Twelve strictly correlated electrons in a dome-shaped dot

In the continuous plane, twelve electrons have a density ρ ∝ (1 − r²/4)^(3/2) for r < 2. Pairs at distance d repel with w = 1/√(d² + 0.25). V is the least mean repulsion of any plan, a joint distribution of the 12 positions with density ρ.

Bounds on V are rounded outwards (lower ones down, upper ones up), and percentages come from the printed numbers.

A first bound uses only ∫r²ρ = 12·(8/7) = 96/7. As Σ_{i<j} d² = 12Σ|r_i|² − |Σr_i|², the mean d² of the 66 pairs is at most (2/11)·(96/7) ≈ 2.49, and since w is falling and convex in d², V is at least 66 times w at that d²: V ≥ 39.8.

Upper bounds. The mean number N(r) within r is 1, 2, … at r = 0.370, 0.530, 0.659, 0.774, 0.881, 0.984, 1.09, 1.19, 1.30, 1.43, 1.59. Cut ρ into 2400 thin annuli of equal weight, deal them into 200 equally likely configurations, optimize each one's angles and rotate it at random. Placing electrons at N(r) = t, 1 + t, 2 + t, … for 0 < t < 1 gives V ≤ 48.0884, the zigzag t, 2 − t, 2 + t, 4 − t, 4 + t, … gives 48.0352, and annealing the deal gives 48.0244 (9 s).

Lower bounds. Suppose w ≥ g = u(r) + u(r′) + Σ_{l≤L} K_l(r, r′) cos lθ at all radii and mutual angles θ, where each kernel K_l is positive semidefinite. Summed over all pairs and self-pairs, its term is a sum of squared multipole moments, which average at least those of ρ (zero for l > 0). So V ≥ 11∫ρu + ½∬ρρK₀ − ½Σ∫ρK_l(r, r). A semidefinite program finds g in 20 radial splines, and interval arithmetic checks it everywhere, lowering it slightly where needed. Gaps to the best plan are relative to its repulsion:
L | unknowns | V ≥ | gap | time | g at r = r′ = 0.98
0 | 210 | 35.3265 | 26% | 5 s | 0.494
1 | 420 | 43.9675 | 8.4% | 5 s | 0.677 + 0.263 cos θ
2 | 630 | 46.6784 | 2.8% | 5 s | 0.765 + 0.377 cos θ + 0.107 cos 2θ
3 | 840 | 47.6099 | 0.86% | 7 s | 0.812 + 0.443 cos θ + 0.157 cos 2θ + 0.048 cos 3θ
4 | 1050 | 47.9114 | 0.24% | 10 s | 0.837 + 0.480 cos θ + 0.187 cos 2θ + 0.070 cos 3θ + 0.020 cos 4θ
6 | 1470 | 48.0063 | 0.038% | 17 s | 0.856 + 0.510 cos θ + 0.211 cos 2θ + 0.090 cos 3θ + 0.036 cos 4θ + 0.012 cos 5θ + 0.002 cos 6θ
8 | 1890 | 48.0066 | 0.037% | 21 s | 0.857 + 0.510 cos θ + 0.211 cos 2θ + 0.090 cos 3θ + 0.036 cos 4θ + 0.012 cos 5θ + 0.003 cos 6θ
Terms of g under 0.0005 in size are left out.

So 48.0066 ≤ V ≤ 48.0244. What follows is uncertified.

The bound's derivative approximates the Kantorovich potential v = δV/δρ; a trap −v would balance the repulsion. The last three columns are averages over the best plan, for an electron at r and for the count within r:
r | N(r) | ρ | v − v(1.8) | outward force | distance to nearest neighbour | count's variance
0.16 | 0.19 | 2.4 | 4.84 | 0.76 | 0.66 | 0.15
0.29 | 0.62 | 2.3 | 4.70 | 1.3 | 0.69 | 0.24
0.5 | 1.79 | 2.2 | 4.33 | 2.2 | 0.67 | 0.18
0.66 | 3.01 | 2.0 | 3.93 | 2.8 | 0.71 | 0.29
0.8 | 4.24 | 1.8 | 3.50 | 3.3 | 0.72 | 0.23
0.92 | 5.38 | 1.7 | 3.09 | 3.7 | 0.71 | 0.79
1 | 6.15 | 1.6 | 2.79 | 3.8 | 0.72 | 0.20
1.2 | 8.07 | 1.2 | 2.03 | 3.8 | 0.76 | 0.09
1.3 | 8.96 | 1.0 | 1.65 | 3.7 | 0.84 | 0.43
1.5 | 10.48 | 0.69 | 0.931 | 3.4 | 0.93 | 0.30
1.7 | 11.51 | 0.35 | 0.293 | 3.0 | 1.0 | 0.25
1.8 | 11.81 | 0.20 | 0 | 2.8 | 1.1 | 0.15

How closely the rounded series for g follow w at r = r′ = 0.98 (rounded and not yet lowered, they can slightly exceed it):
θ | w | L = 1 | L = 2 | L = 4 | L = 8
15° | 1.780 | 0.931 | 1.222 | 1.522 | 1.617
30° | 1.404 | 0.905 | 1.145 | 1.336 | 1.373
45° | 1.109 | 0.863 | 1.032 | 1.107 | 1.109
60° | 0.909 | 0.809 | 0.900 | 0.904 | 0.908
75° | 0.773 | 0.745 | 0.770 | 0.760 | 0.772
90° | 0.679 | 0.677 | 0.658 | 0.670 | 0.679
105° | 0.612 | 0.609 | 0.575 | 0.610 | 0.612
120° | 0.565 | 0.546 | 0.523 | 0.564 | 0.566
150° | 0.511 | 0.449 | 0.492 | 0.505 | 0.510
180° | 0.494 | 0.414 | 0.495 | 0.494 | 0.495

Each program's dual is a relaxed pair distribution. In any plan 12 + 2⟨Σ_{i<j} cos lθ⟩ is a mean square, but these distributions need to keep it nonnegative only for l ≤ L:
l | L = 1 | L = 2 | L = 4 | L = 8 | plan
1 | 0.4 | 0.1 | 0.2 | 0.2 | 0.3
2 | −115 | 1.7 | 0.3 | 0.4 | 0.4
3 | 45 | −106 | 3 | 0.7 | 0.5
4 | 125 | 53 | 6 | 10 | 10
5 | −37 | 24 | −61 | 2.5 | 1.2
6 | −82 | 101 | 75 | 1.2 | 0.9

Some of the plan's configurations, as radii and angles from the outermost, with their repulsion before rounding:
1.6 at 0°, 1.5 at 146°, 1.4 at 74°, 1.3 at 253°, 1.1 at 205°, 1.1 at 301°, 0.82 at 39°, 0.80 at 107°, 0.70 at 341°, 0.67 at 167°, 0.52 at 252°, 0.12 at 66°: repulsion 48.0
1.7 at 0°, 1.4 at 76°, 1.4 at 147°, 1.2 at 247°, 1.2 at 297°, 1.2 at 200°, 0.86 at 37°, 0.79 at 109°, 0.76 at 338°, 0.56 at 173°, 0.49 at 261°, 0.20 at 50°: repulsion 48.1
1.8 at 0°, 1.5 at 158°, 1.3 at 80°, 1.2 at 257°, 1.1 at 304°, 1.1 at 211°, 0.90 at 39°, 0.87 at 118°, 0.72 at 346°, 0.60 at 174°, 0.44 at 263°, 0.26 at 70°: repulsion 48.0
1.8 at 0°, 1.6 at 168°, 1.3 at 85°, 1.2 at 263°, 1.0 at 308°, 1.0 at 218°, 0.94 at 42°, 0.92 at 126°, 0.72 at 352°, 0.59 at 177°, 0.40 at 268°, 0.31 at 78°: repulsion 48.0
1.8 at 0°, 1.6 at 179°, 1.3 at 269°, 1.3 at 90°, 0.99 at 313°, 0.98 at 47°, 0.98 at 226°, 0.97 at 133°, 0.71 at 0°, 0.60 at 180°, 0.36 at 274°, 0.35 at 85°: repulsion 47.9